Order of two Bloch levels at k = (0, 0, 1/2) in a base-centred monoclinic lattice with space group C2

A particle in the infinite continuum has H = −∇² + V, with

V = 0.8 C₁ + 0.8 C₂ − 0.8 C₃
C₁ = cos z
C₂ = cos x cos y
C₃ = cos(x − z) sin y

The coordinates are the phases bᵢ·r of the conventional cell's reciprocal basis, so ∇² = ∂x² + 0.5∂x∂z + 1.25∂y² + 1.5∂z², with energies in units of ħ²b₁²/2m. Reciprocal vectors G = (h, j, l) have integer entries with h + j even, and |G|² = h² + 0.5hl + 1.25j² + 1.5l².

At Bloch vector k = (0, 0, 1/2), sector A is even under (x, y, z) → (−x, y, −z). Sector B is odd under (−x, y, −z). Bound their lowest levels, E_A and E_B, and Δ = E_B − E_A.

Bounds are rounded outwards (lower ones down, upper ones up). Percentages and bounds on Δ come from the printed numbers.

Term by term V ≥ −(0.8×1 + 0.8×1 + 0.8×1) = −2.4, and subdividing the cell proves V ≥ v = −1.94.

Sector A has symmetrized waves of kinetic energy 0.375, 2.375, 2.375, …, of which eleven are needed.

function | kinetic energy t | mean square
f₁ = cos(z/2) | 0.375 | 1/2
f₂ = cos(x − z/2) cos y | 2.375 | 1/4
f₃ = cos(x − z/2) sin y | 2.375 | 1/4
f₄ = cos(x + z/2) cos y | 2.875 | 1/4
f₅ = cos(x + z/2) sin y | 2.875 | 1/4
f₆ = cos(3z/2) | 3.375 | 1/2
f₇ = cos(x − 3z/2) cos y | 4.875 | 1/4
f₈ = cos(x − 3z/2) sin y | 4.875 | 1/4
f₉ = cos(x + 3z/2) cos y | 6.375 | 1/4
f₁₀ = cos(5z/2) | 9.375 | 1/2
f₁₁ = cos(x − 5z/2) sin y | 10.375 | 1/4

C₁f₁ = (1/2) f₁ + (1/2) f₆
C₂f₁ = (1/2) f₂ + (1/2) f₄
C₃f₁ = (1/2) f₃ + (1/2) f₈
Vf₁ = 0.4 f₁ + 0.4 f₂ − 0.4 f₃ + 0.4 f₄ + 0.4 f₆ − 0.4 f₈
C₁f₆ = (1/2) f₁ + (1/2) f₁₀
C₂f₆ = (1/2) f₇ + (1/2) f₉
C₃f₆ = (1/2) f₅ + (1/2) f₁₁
Vf₆ = 0.4 f₁ − 0.4 f₅ + 0.4 f₇ + 0.4 f₉ + 0.4 f₁₀ − 0.4 f₁₁

So f₁ has energy θ = 0.375 + 0.4 = 0.775, and squared couplings (after normalization) w₂ = 0.4²/2 = 0.08, w₃ = 0.4²/2 = 0.08, w₄ = 0.4²/2 = 0.08, w₆ = 0.4² = 0.16 and w₈ = 0.4²/2 = 0.08. Orthogonal to f₁ and f₆, H ≥ t + v ≥ 2.375 − 1.94 = 0.435. So E = 0.108 is a lower bound if the Schur complement of H − E on f₁ and f₆ is nonnegative. Each other function lowers that by at most the product of its couplings over t + v − E, which leaves 1/2 × [[a, b], [b, c]], with
a = 0.667 − 0.16/0.327 − 0.08/0.827 − 0.08/2.827 ≥ 0.0526
c = 3.267 − 0.08/0.827 − 0.08/2.827 − 0.08/4.327 − 0.16/7.327 − 0.08/8.327 ≥ 3.092
b = 0.4
As a > 0 and ac ≥ b², E_A ≥ 0.108. From above, f₁ + u f₆ has energy (0.775 + 0.8 u + 3.375 u²)/(1 + u²), and u = −0.15 gives E_A ≤ 0.715.

Sector B starts at t = 0.375, 2.375, 2.375, …, of which eleven are needed.

function | t | mean square
g₁ = sin(z/2) | 0.375 | 1/2
g₂ = sin(x − z/2) sin y | 2.375 | 1/4
g₃ = sin(x − z/2) cos y | 2.375 | 1/4
g₄ = sin(x + z/2) sin y | 2.875 | 1/4
g₅ = sin(x + z/2) cos y | 2.875 | 1/4
g₆ = sin(3z/2) | 3.375 | 1/2
g₇ = sin(x − 3z/2) sin y | 4.875 | 1/4
g₈ = sin(x − 3z/2) cos y | 4.875 | 1/4
g₉ = sin(x + 3z/2) cos y | 6.375 | 1/4
g₁₀ = sin(5z/2) | 9.375 | 1/2
g₁₁ = sin(x − 5z/2) sin y | 10.375 | 1/4

C₁g₁ = −(1/2) g₁ + (1/2) g₆
C₂g₁ = −(1/2) g₃ + (1/2) g₅
C₃g₁ = (1/2) g₂ − (1/2) g₇
Vg₁ = −0.4 g₁ − 0.4 g₂ − 0.4 g₃ + 0.4 g₅ + 0.4 g₆ + 0.4 g₇
C₁g₆ = (1/2) g₁ + (1/2) g₁₀
C₂g₆ = −(1/2) g₈ + (1/2) g₉
C₃g₆ = (1/2) g₄ − (1/2) g₁₁
Vg₆ = 0.4 g₁ − 0.4 g₄ − 0.4 g₈ + 0.4 g₉ + 0.4 g₁₀ + 0.4 g₁₁

Here θ = 0.375 − 0.4 = −0.025, and w₂ = 0.4²/2 = 0.08, w₃ = 0.4²/2 = 0.08, w₅ = 0.4²/2 = 0.08, w₆ = 0.4² = 0.16 and w₇ = 0.4²/2 = 0.08. Keeping g₁ and g₆, with E = −0.358 below 2.375 − 1.94:
a = 0.333 − 0.16/0.793 − 0.08/1.293 − 0.08/3.293 ≥ 0.045
c = 3.733 − 0.08/1.293 − 0.08/3.293 − 0.08/4.793 − 0.16/7.793 − 0.08/8.793 ≥ 3.6005
b = 0.4
As a > 0 and ac ≥ b², E_B ≥ −0.358. From above, g₁ + u g₆ has energy (−0.025 + 0.8 u + 3.375 u²)/(1 + u²), and u = −0.12 gives E_B ≤ −0.071.

So far −1.073 ≤ Δ ≤ −0.179, which already puts B lower. Now let P project on a sector's n functions of least kinetic energy, listed above or not. Ritz's upper bound ignores the rest. Schur's lower bound keeps the couplings to them, but lowers V to −1.94 among them. Aronszajn's lowers W = V + 1.94 ≥ 0 to WP(PWP)⁻¹PW, and also bounds the second level, which Temple's inequality needs.

sector | n | Ritz (upper) | Schur | Aronszajn | Temple | (upper − best lower)/splitting | time
A | 1 | 0.78 | 0.08 | 0.15 | no bound | 81% | 3 ms
A | 3 | 0.69 | 0.39 | 0.43 | −0.47 | 33% | 3 ms
A | 7 | 0.600 | 0.572 | 0.573 | 0.543 | 3.5% | 4 ms
A | 17 | 0.5857 | 0.5836 | 0.5836 | 0.5753 | 0.27% | 4 ms
A | 40 | 0.584084 | 0.584066 | 0.584066 | 0.583923 | 0.0023% | 7 ms
A | 94 | 0.58406873 | 0.58406855 | 0.58406855 | 0.58406606 | 2.3×10⁻⁵% | 16 ms
B | 1 | −0.02 | −0.40 | −0.34 | −1.07 | 41% | 4 ms
B | 3 | −0.08 | −0.31 | −0.28 | −0.47 | 26% | 4 ms
B | 7 | −0.171 | −0.211 | −0.208 | −0.233 | 4.7% | 4 ms
B | 17 | −0.1953 | −0.1968 | −0.1968 | −0.2005 | 0.19% | 6 ms
B | 40 | −0.196489 | −0.196512 | −0.196512 | −0.196630 | 0.0029% | 8 ms
B | 94 | −0.19650905 | −0.19650921 | −0.19650920 | −0.19651053 | 1.9×10⁻⁵% | 21 ms

Hence −0.78057793 ≤ Δ ≤ −0.78057760, and B is lower. Among all the levels at this k (uncertified), E_A is band 2 and E_B is band 1.

First-order perturbation theory gives Δ = −0.8. Second order gives 0.775 − 0.16/2 − 0.08/2.5 − 0.16/3 − 0.08/4.5 ≈ 0.5919 for A, which is provably too high, by about 1.0% of |Δ|. For B it gives −0.025 − 0.16/2 − 0.08/2.5 − 0.16/3 − 0.08/4.5 ≈ −0.2081, which is provably too low, by about 1.5% of |Δ|.

Against E_B ≈ −0.1965, at n = 7 the Ritz value, −0.1712, is 0.0253 too high and the Schur bound, −0.2108, is 0.0143 too low. The omitted part of the state has mean kinetic energy 5.1 and mean potential −0.2 (uncertified), where the bound assumes −1.94. Giving every omitted function the least of their kinetic energies, 4.875, makes the Schur bound −0.2132, which multiplies its error by 1.2. Using the floor −2.4 instead makes the Schur bound −0.2173, which multiplies its error by 1.5.